How a potential on F polarizes the rest of HPF⁻

HPF⁻ lies in the yz plane, with z pointing from P to F and H on the +y side. It has P–H = 1.46 Å, P–F = 1.74 Å and ∠HPF = 96°. Ĥ is the Coulomb Hamiltonian of 14 electrons (12 more are frozen) in 9 orbitals: 6a′² 7a′² 8a′² 2a″² 9a′² 10a′² 3a″² of Hartree–Fock (RHF) in aug-cc-pVDZ, and the 2 virtual combinations closest to the STO-3G space. Its rounded integrals define a finite-basis problem, not the continuum one. Energies are in Eh, with totals counted from E(RHF) = −440.766 Eh. The Fock levels are 6a′ −1.326 (93% on F), 7a′ −0.574 (55% on P), 8a′ −0.419 (85% on F), 2a″ −0.412 (96% on F), 9a′ −0.376 (59% on F), 10a′ −0.189 (66% on P), 3a″ −0.050 (95% on P), 11a′ 0.521 (81% on P) and 12a′ 0.651 (58% on P). Percentages are uncertified weights of orbitals on atoms and, below, of vectors in excitations i → a of the RHF determinant (only the largest are listed).

ψ is the lowest of 302 ¹A′ states (in Cs), with energy E₀. Let O_b be the number of valence electrons on atom b, in Löwdin-orthogonalized projections of the valence STO-3G functions. Adding −εO_a to Ĥ, where a is F, changes ⟨O_b⟩ by εR_b to first order. Bound R_b, first when b is H. Bounds are rounded outwards. Widths are taken from the printed bounds; other table entries, intermediate steps and diagnostics use unrounded values.

As an exception, the self-response's ratio to the uncoupled one comes from the printed numbers. Its range is rounded outwards.

R_b = 2⟨f|K⁻¹|g⟩, where K = Ĥ − E₀, and f and g are the parts of O_aψ and O_bψ orthogonal to ψ. An untimed diagonalization, then verified, supplies ψ and the gap in K ⪰ Δ for each symmetry in which f has a part:
symmetry | states | lowest state | Δ | f consists of | ‖f‖ | ‖g‖ | ⟨f, g⟩
¹A′ | 301 | 87% 10a′ → 11a′ | 0.381 | 33% 9a′ → 11a′ and 22% 6a′ → 11a′ | 0.5518 | 0.6241 | −0.0166

For any x and y, with residuals r = f − Kx and s = g − Ky, J = ⟨f, y⟩ + ⟨x, s⟩ is off by ⟨r|K⁻¹|s⟩. As ‖2K⁻¹ − 1/Δ‖ ≤ 1/Δ, R_b lies in 2J + (⟨r, s⟩ ± ‖r‖‖s‖)/Δ (Barnsley–Robinson). With x = y = 0 this is (−0.01664 ± 0.5518×0.6241)/0.381 ≈ [−0.95, 0.87]. Taking x = f/ω, with f's mean excitation energy ω = 0.871, and y likewise, gives −0.0768 + (−0.0001493 ± 0.2368×0.1101)/0.381 ≈ [−0.15, 0.00]. Later rows make J stationary in larger spaces: the span of O_cψ over all atoms c, or excitations of the determinant. Widths are relative to the uncertified R_b = −0.0812.
x and y | dimension | ms | 2J | centre shift | ± | R_b | relative width | R_a
x = y = 0 | 0 | 0.5 | 0 | −0.044 | 0.904 | [−0.95, 0.87] | 2240% | [0.00, 1.60]
x ∝ f, y ∝ g | 1 | 0.4 | −0.077 | −0.0004 | 0.068 | [−0.15, 0.00] | 185% | [0.69, 1.00]
span of all O_cψ | 2 | 0.6 | −0.077 | −0.008 | 0.067 | [−0.16, −0.01] | 185% | [0.70, 1.00]
singles | 10 | 0.7 | −0.075 | −0.011 | 0.183 | [−0.27, 0.10] | 456% | [0.68, 1.19]
up to doubles | 75 | 1 | −0.084 | 0.008 | 0.08 | [−0.16, 0.01] | 209% | [0.77, 0.91]
up to triples | 195 | 2 | −0.08163 | 0.00155 | 0.00422 | [−0.0844, −0.0758] | 11% | [0.800, 0.815]

2J is no bound off the diagonal: it is too high in the row 'x ∝ f, y ∝ g' and too low in 'up to doubles'.

For all atoms, beside the uncertified sum over uncoupled RHF orbitals:
b | bonds from F | ⟨f, g⟩ | uncoupled | x ∝ f, y ∝ g | span of all O_cψ | up to triples | first of all the trial spaces to fix the sign
F | 0 | 0.3044 | 0.628 | [0.69, 1.00] | [0.70, 1.00] | [0.800, 0.815] | x ∝ f, y ∝ g
P | 1 | −0.2878 | −0.599 | [−0.95, −0.60] | [−0.92, −0.60] | [−0.737, −0.718] | x ∝ f, y ∝ g
H | 2 | −0.0166 | −0.028 | [−0.15, 0.00] | [−0.16, −0.01] | [−0.0844, −0.0758] | span of all O_cψ

Alternation of the sign with the number of bonds provably fails at H. By the best bounds on R_a, the self-response is 1.27 to 1.30 times the uncoupled one.